²⁰F in the d5/2–s1/2 shell model with a Gaussian force

²⁰F is modelled as one proton and three neutrons outside an inert ¹⁶O core, in the finite basis of the orbits 0d5/2 and 1s1/2 at ε = 0 and 0.9 MeV. They interact only through the force v exp(−r₁₂²/b²), for oscillator orbitals of length b, with v = −36, −24, 12 and 60 MeV in triplet-even, singlet-even, triplet-odd and singlet-odd states. Bound the ground-state energy E, the lowest of 64 levels.

Bounds are rounded outwards (lower ones down, upper ones up). Gaps come from the printed numbers.

Diagonal elements of the interaction V, in MeV:
d5/2–d5/2, J = 0…5: −1.64, 0.65, −0.30, −0.67, −0.03, −2.82
d5/2–s1/2, J = 2, 3: 0.56, −2.78 (T = 0) and −0.89, 0.56 (T = 1)
s1/2–s1/2, J = 0, 1: −1.95, −2.93
Between J = 0 pairs in d5/2, s1/2, V ≈ [−1.64, −0.64; −0.64, −1.95].

Average over all determinants of protons (d5/2)¹, neutrons (d5/2)³. Pair counts times means of the unrounded V, isospin 0 then 1, are 1.75·(−1.608) + 4.25·(−0.229) for d5/2–d5/2. With Σε = 0, this centroid gives E ≤ −3.78.

H is the sum over 6 pairs of V + (ε₁ + ε₂)/3, whose lowest eigenvalues, with their (J, T), are at least −2.928 (3, 0), −2.823 (5, 0), −2.469 (1, 0) and −2.156 (0, 1). So E ≥ 6·(−2.928) ≥ −17.57.

Minimizing ⟨H⟩ over two-body density matrices that obey necessary conditions gives a lower bound. Coupled to good angular momentum, the matrix has 16 entries, with ⟨T²⟩ ≥ 2. D, Q and G require ⟨O†O⟩ ≥ 0 for O = aa, a†a† and a†a, and T1 and T2 require ⟨O†O + OO†⟩ ≥ 0 for a†a†a† and a†a†a, in blocks labelled by the rank and isospin of O. Where a row's optimum clearly violates a block not yet imposed, one is named. The last row gives up isospin averaging, to fix exactly Z = 1 valence proton.
conditions | blocks, largest size | E ≥ | gap | violated eigenvalue | time
D | 8, 2 | −14.48 | 231% | G(1, 0): −0.44 | 10 ms
DQ | 16, 2 | −14.48 | 231% | G(1, 0): −0.44 | 20 ms
DG | 20, 3 | −10.76 | 116% | T2(3/2, 1/2): −0.14 | 30 ms
DQG | 28, 3 | −10.76 | 116% | T2(3/2, 1/2): −0.14 | 30 ms
+T1 | 40, 6 | −10.76 | 116% | T2(3/2, 1/2): −0.14 | 50 ms
+T2 | 55, 18 | −9.87 | 89% | – | 0.1 s
+sharp Z | 62, 36 | −8.00 | 31% | – | 0.3 s
From above, Hartree–Fock (90 ms) gives −6.42 and diagonalization (64 states, 10 ms) gives −7.01. So −8.00 ≤ E ≤ −7.01 MeV, with the lower bound from the +sharp Z row, whose own certificate isn't printed. Gaps to that upper bound are shares of 3.23 MeV, the trial state's gain below the centroid.

In the trial state, the DQG certificate's squares make up its gap of 3.75 MeV (G 71%, D 29%). Of its 12 G blocks, these matter most. Listed, from unrounded values, are the lowest eigenvalue at the DQ optimum, the MeV lost if the block is dropped, its squares' value in the trial state, and the main transitions in its leading square.
block | eigenvalue | loss | value | transitions
(1, 0) | −0.44 | 1.4 | 1.14 | 64% d5/2→d5/2, 36% s1/2→s1/2
(3, 0) | −0.28 | 0.54 | 1.10 | 39% d5/2→d5/2, 38% d5/2→s1/2, 23% s1/2→d5/2
(5, 0) | −0.20 | 0.15 | 0.43 | 100% d5/2→d5/2

The orbits' occupations (uncertified), and the number of pairs in the fullest J = 0 isotriplet, with I the total spin:
optimum | d5/2 | s1/2 | pairs | ⟨I²⟩
DQ | 2.40 | 1.60 | 4.00 | −20.5
DQG | 2.69 | 1.31 | 1.71 | 0.0
+T1 | 2.69 | 1.31 | 1.71 | 0.0
+T2 | 2.08 | 1.92 | 1.85 | 0.1
Hartree–Fock | 3.08 | 0.92 | 0.38 | 17.2
diagonalization | 2.36 | 1.64 | 0.79 | 12.0

Neighbouring nuclei, with the same H, have these two lower bounds and upper bound:
nucleus | DQG | +T2, proton number fixed exactly | E ≤
¹⁸F | −2.83 | −2.83 | −2.82
¹⁹F | −7.24 | −6.10 | −5.74
²⁰F | −10.76 | −8.00 | −7.01
²¹F | −13.38 | −9.40 | −8.94
²²F | −15.75 | −10.51 | −9.63
Removing a neutron from ²⁰F changes E by 0.91 to 2.26 MeV. E(¹⁹F) + E(²¹F) − 2E(²⁰F) is between −1.48 and 1.32, which leaves its sign open.